Seven quantum particles joined as a network of 10 bonds: bounds from springs

Seven distinguishable particles of mass 1 move in the three-dimensional continuum at zero total momentum. They are bonded along 13, 15, 16, 17, 25, 26, 34, 35, 36, 46, and H = Σpᵢ²/2mᵢ + Σ_bonds v(r), with ħ = 1. Bound the ground-state energy E for v = −1/r and v = r.

Bounds are rounded outwards (lower ones down, upper ones up), and the constants in their formulas in the safe direction. Percentages come from the printed numbers.

If the kinetic energy is at least Σap², with each p conjugate to its bond, then E is at least the sum of the lowest levels e(a) of ap² + v. The naive split divides each particle's 1/2m equally among its bonds. Any springs kr²/2 on the bonds give a split that wastes nothing: if their ground state has ⟨r²⟩ = (3/2)D on a bond, then a = kD²/2 and p = Σₗ⟨rₗ·r⟩pₗ/⟨r²⟩ (optimized Hall–Post). In the tables D, a and e are rounded down in turn, and sums count each bond of a row. For k = 1 the normal modes' z = ω² solve z⁶ − 20z⁵ + 157z⁴ − 612z³ + 1232z² − 1194z + 427 = 0, and are 0.848, 1.61, 2.69, 3.86, 5.25, 5.74, so Σω = ΣD ≈ 10.48.
bonds | naive a | D | a
13 | 1/8 + 1/8 = 1/4 | 0.93811 | 0.44002
15 | 1/8 + 1/6 = 7/24 | 1.00244 | 0.50244
16 | 1/8 + 1/8 = 1/4 | 0.96065 | 0.46142
17 | 1/8 + 1/2 = 5/8 | 1.30295 | 0.84883
25 | 1/4 + 1/6 = 5/12 | 1.12532 | 0.63317
26 | 1/4 + 1/8 = 3/8 | 1.10232 | 0.60755
34 | 1/8 + 1/4 = 3/8 | 1.06966 | 0.57208
35 | 1/8 + 1/6 = 7/24 | 0.99661 | 0.49661
36 | 1/8 + 1/8 = 1/4 | 0.91417 | 0.41785
46 | 1/4 + 1/8 = 3/8 | 1.06940 | 0.57180

For v = −1/r, scaling gives e(a) = −0.25/a. The best springs obey k ∝ 1/D^(3/2), solved by iteration (0.06 s) and rounded.
bond | naive e | e at k = 1 | tuned k | D | a | e
13 | −1.0000 | −0.5682 | 0.97 | 0.9994 | 0.4844 | −0.5162
15 | −0.8572 | −0.4976 | 0.81 | 1.1297 | 0.5168 | −0.4838
16 | −1.0000 | −0.5419 | 0.9 | 1.0483 | 0.4945 | −0.5056
17 | −0.4000 | −0.2946 | 0.24 | 2.5258 | 0.7655 | −0.3266
25 | −0.6000 | −0.3949 | 0.56 | 1.4394 | 0.5801 | −0.4310
26 | −0.6667 | −0.4115 | 0.59 | 1.3898 | 0.5698 | −0.4388
34 | −0.6667 | −0.4371 | 0.69 | 1.2542 | 0.5426 | −0.4608
35 | −0.8572 | −0.5035 | 0.83 | 1.1064 | 0.5080 | −0.4922
36 | −1.0000 | −0.5984 | 1 | 0.9797 | 0.4799 | −0.5210
46 | −0.6667 | −0.4373 | 0.68 | 1.2640 | 0.5432 | −0.4603
Summing over bonds gives E ≥ −7.7145 (naive), −4.6850 (k = 1) and −4.6363 (tuned k). Parabolas α + 0.1 kr²/2 that touch v lie above it, so envelope theory gives Σα + (3/2)Σω ≤ −6.1789 + 13.0252 × √0.1, and E ≤ −2.0599. A Gaussian with variances sD has ⟨H⟩ ≤ 3.2563/s − 7.1586/√s, so E ≤ −3.9343 at s = 0.828. Write it as exp(−ρ²/4s). Any function of this hyperradius ρ sees at most −0.72363∇² − 29.085/ρ in 18 dimensions, the operator that reproduces those terms, so E ≤ −4.0450.
Thus −4.6363 ≤ E ≤ −4.0450. Relative to the best upper bound, the three splits fall short by 91%, 16% and 15%, and the envelope misses by 49%. Tuning the springs closes 8% of the gap left at k = 1.

For v = r, scaling gives e(a) ≥ 2.3381 a^(1/3). The best springs obey k ∝ 1/√D, solved by iteration (0.05 s) and rounded.
bond | naive e | e at k = 1 | tuned k | D | a | e
13 | 1.472 | 1.77836 | 0.99 | 0.95336 | 0.44990 | 1.79157
15 | 1.550 | 1.85876 | 0.95 | 1.03118 | 0.50508 | 1.86201
16 | 1.472 | 1.80673 | 0.97 | 0.98164 | 0.46735 | 1.81444
17 | 1.999 | 2.21379 | 0.8 | 1.44623 | 0.83663 | 2.20313
25 | 1.746 | 2.00772 | 0.89 | 1.18375 | 0.62356 | 1.99751
26 | 1.686 | 1.98026 | 0.9 | 1.15557 | 0.60090 | 1.97301
34 | 1.686 | 1.94095 | 0.92 | 1.10978 | 0.56654 | 1.93466
35 | 1.550 | 1.85154 | 0.95 | 1.02292 | 0.49702 | 1.85205
36 | 1.472 | 1.74798 | 1 | 0.93038 | 0.43280 | 1.76858
46 | 1.686 | 1.94063 | 0.91 | 1.11293 | 0.56356 | 1.93127
Summing over bonds gives E ≥ 16.319 (naive), 19.12672 (k = 1) and 19.12823 (tuned k). Parabolas α + 0.801 kr²/2 that touch v lie above it, so envelope theory gives Σα + (3/2)Σω ≤ 6.753 + 15.094 × √0.801, and E ≤ 20.262. A Gaussian with variances sD has ⟨H⟩ ≤ 3.77331/s + 16.6481 √s, so E ≤ 19.184 at s = 0.59. Functions of its hyperradius see at most −0.838514∇² + 3.97885 ρ in 18 dimensions, so E ≤ 19.172.
Thus 19.12823 ≤ E ≤ 19.172. Relative to the best upper bound, the three splits fall short by 15%, 0.24% and 0.23%, and the envelope misses by 5.7%. Tuning the springs closes 3% of the gap left at k = 1.